Closed-walk bounds for the Γ-matrix Kitaev model on a partly triangle-decorated star lattice, K = (2, 3, 2)

Spins 3/2, each with five anticommuting Hermitian matrices Γ that square to 1, sit on the infinite star lattice with an extra site joined to both ends of each bond of one kind. Its 2D cell has nine sites (A1 to A6, B1 to B3), and A6(0,−1) is A6 shifted by (0,−1) cells. Each cell's 15 bonds form three symmetry classes:
class 1, K₁ = 2: A1–A2, A1–A3, A2–A3, A4–A5, A4–A6, A5–A6 (original bonds, making triangles)
class 2, K₂ = 3: A1–A6(0,−1), A2–A5(−1,0), A3–A4 (original bonds, making dimers)
class 3, K₃ = 2: A1–B2, A2–B3(−1,0), A3–B1, A4–B1, A5–B3, A6–B2(0,1) (making three-site paths)
A site uses a different Γ for each of its bonds in H = Σ K ΓᵢΓⱼ. Bound the ground-state energy per site, e, without assuming a flux sector.

Bounds are rounded outwards (lower ones down, upper ones up). Gaps come from the printed bounds.

Kitaev's mapping turns H into free Majorana fermions with conserved bond signs uᵢⱼ = −uⱼᵢ = ±1. For the best signs, e = −⟨|ε|⟩/2, averaged over the eigenvalues ε of Mᵢⱼ = iKuᵢⱼ. Row sums show |ε| ≤ 9. The moments μₙ = ⟨εⁿ⟩ count closed walks, and odd loops cancel against their reverses. Let w₁ be the mean product of iu around these loops, from −1 (π flux) to 1:
w₁: A1–A3–A4–A5–A2(1,0)–A1(1,0)–A6(1,−1)–A4(1,−1)–A3(1,−1)–A2(1,−1)–A5(0,−1)–A6(0,−1), one dodecagon a cell
With ΣK² = 21 at A1 and 8 at B1,
  μ₂ = 50/3
  μ₄ = 534
  μ₆ = 59890/3
  μ₈ = 2407042/3
  μ₁₀ = 33589990
  μ₁₂ = 4329720002/3 + 124416w₁
  μ₁₄ = 189425794930/3 + 25256448w₁ + 26514432v
where −1 ≤ v ≤ 1 averages the 66 further loops a cell that 14 steps can trace.

Cauchy–Schwarz gives e ≥ −√μ₂/2 ≥ −2.0413. An even polynomial that touches t = |ε| from above at 2 and 6 uses more:
  10944 + 3760t² − 92t⁴ + t⁶ − 12288t = (t − 2)²(t − 6)²(76 + 16t + t²) ≥ 0.
Averaging gives 12288⟨|ε|⟩ ≤ 44446 for any flux. So e ≥ −22223/12288 > −1.8086.

For a trial sector, take u = 1 along each bond as listed, but −1 on A2–A3, A2–B3(−1,0), A1(0,1)–A2(0,1) and A4(0,1)–B1(0,1), repeated by (1,0) and (1,−2). Then w₁ = 1, and this sector has μ₄ = 534 and μ₆ = 59890/3. Hölder's inequality gives e ≤ −√(μ₂³/μ₄)/2 ≤ −1.4722, and polynomials under |ε| of degree 8, 12, 16 and 60 give −1.6065, −1.6411, −1.6585 and −1.6999. An uncertified band sum is −1.7046.

Any even polynomial above |ε| on [0, 9] bounds e from below once every loop is given its worst flux. A linear program picks one of each degree, and Sturm's theorem checks it. The last two columns describe the uncertified optimum.
degree | loop types | e ≥ | relative gap to −1.6999 | touches at t | w₁
2 | 0 | −2.0413 | 20% | 4.1 | –
4 | 0 | −1.9393 | 14% | 3.6, 9.0 | –
6 | 0 | −1.8048 | 6.2% | 2.2, 6.2 | –
8 | 0 | −1.7896 | 5.3% | 2.0, 6.0, 9.0 | –
10 | 0 | −1.7504 | 3.0% | 1.4, 4.6, 6.6 | –
12 | 1 | −1.7446 | 2.6% | 1.3, 4.4, 6.6, 9.0 | −1
14 | 10 | −1.7322 | 1.9% | 1.1, 3.9, 5.9, 6.8 | 1
16 | 60 | −1.7306 | 1.8% | 1.1, 3.8, 5.8, 6.8, 9.0 | 1
18 | 150 | −1.7248 | 1.5% | 0.9, 3.3, 4.7, 6.1, 6.9 | 1

The best lower bound is the table's entry for degree 18, from a separate polynomial that isn't printed. So −1.7248 ≤ e ≤ −1.6999. The 0.0249 between the bounds is too wide for this energy argument to fix the sign of w₁.